Sums of squares for a spin-½ chain with XXZ, ZXX, XX and ZZ terms

Each site n ∈ ℤ has a spin ½, with Pauli matrices Xₙ, Yₙ, Zₙ, and

H = Σₙ [−XₙXₙ₊₁Zₙ₊₂ − ZₙXₙ₊₁Xₙ₊₂ + XₙXₙ₊₁ − 0.5 ZₙZₙ₊₁].

Bound the ground-state energy per site, e, by writing H as a constant plus squares.

Bounds are rounded outwards (lower ones down, upper ones up), but values after ≈ are rounded to the nearest. Gaps come from the printed numbers.

Term by term, e ≥ −3.5. Anticommuting terms do better, with a term shared among its translates where that helps: (−X₁X₂Z₃ − 0.5Z₂Z₃ + X₃X₄)² = 2.25 and (−(1/3)Z₁X₂X₃ − (1/3)Z₂X₃X₄ − (1/3)Z₃X₄X₅)² = 1/3, so e ≥ −1.5 − √(1/3) ≥ −2.078.

A square A†A has a nonnegative mean, and a Pauli string's lies in [−1, 1]. Write ≃ for equality once summed over translates.
A = 3 − 3Z₁ + 2Z₂ − 2Z₁Z₂ + 2X₂X₃ − 2Z₁X₂X₃ has A†A = 34 − 34Z₁ + 24Z₂ − 24Z₁Z₂ + 24X₂X₃ − 24Z₁X₂X₃ ≃ 34 − 10Z₁ + 24X₁X₂ − 24Z₁Z₂ − 24Z₁X₂X₃.
B = 6 + 2Z₃ + 3X₃X₄ − 2X₁X₂Z₃ − 3X₂X₃Z₄ − 2X₃X₄Z₅ has B†B = 66 + 24Z₃ − 12Z₅ − 8X₁X₂ + 36X₃X₄ − 24X₁X₂Z₃ − 36X₂X₃Z₄ − 24X₃X₄Z₅ ≃ 66 + 12Z₁ + 28X₁X₂ − 84X₁X₂Z₃.
C = 6 + 2Z₃ + 3X₂X₃ − 2Z₁X₂X₃ − 3Z₂X₃X₄ − 2Z₃X₄X₅ has C†C = 66 − 12Z₁ + 24Z₃ + 36X₂X₃ − 8X₄X₅ − 24Z₁X₂X₃ − 36Z₂X₃X₄ − 24Z₃X₄X₅ ≃ 66 + 12Z₁ + 28X₁X₂ − 84Z₁X₂X₃.
The summand of H is then ≃ (1/48) A†A + (1/84) B†B + (1/168) C†C − 317/168 − (1/168) Z₁, so e ≥ −317/168 − 1/168 = −53/28 ≈ −1.8929.

Matrix-product states of bond dimension χ give e ≤ −1.708 (χ = 2), −1.7611 (χ = 4) and −1.7648 (χ = 8 to 32). From its unrounded means, the best has ⟨A†A⟩ = 1.6, ⟨B†B⟩ = 4.8 and ⟨C†C⟩ = 4.8. With their weights these contribute 0.033 + 0.057 + 0.029 = 0.119 to its excess of about 0.128 over −53/28, and the leftover strings the rest. The best product state found has −1.6250, which puts the correlation energy at about 0.1398. Gaps to −1.7648 below are fractions of that.

A semidefinite program finds the best squares built from all strings, of limited length, in a window of sites, with leftover terms of H bounded by their size:

most factors | most sites spanned | window | strings | e ≥ | gap | time
1 | 1 | 4 | 13 | −3.5 | 12× | 0.02 s
1 | 1 | 12 | 37 | −3.5 | 12× | 0.02 s
2 | 2 | 4 | 40 | −1.941 | 126% | 0.03 s
2 | 2 | 10 | 112 | −1.881 | 83% | 0.1 s
2 | 3 | 6 | 100 | −1.816 | 37% | 0.1 s
3 | 3 | 4 | 112 | −1.941 | 126% | 0.08 s
3 | 3 | 6 | 208 | −1.776 | 8.0% | 0.7 s
2 | 3 | 10 | 184 | −1.807 | 30% | 0.5 s
3 | 3 | 8 | 304 | −1.7706 | 4.1% | 4 s
3 | 4 | 6 | 397 | −1.7747 | 7.1% | 3 s

So −1.7706 ≤ e ≤ −1.7648. The lower bound comes from the row (3, 3, 8), by a separate certificate that is not printed.

uncertified mean | best row's optimum | trial state
XₙXₙ₊₁Zₙ₊₂ | 0.452 | 0.449
ZₙXₙ₊₁Xₙ₊₂ | 0.452 | 0.449
XₙXₙ₊₁ | −0.604 | −0.596
ZₙZₙ₊₁ | 0.525 | 0.542
Zₙ | −0.559 | −0.566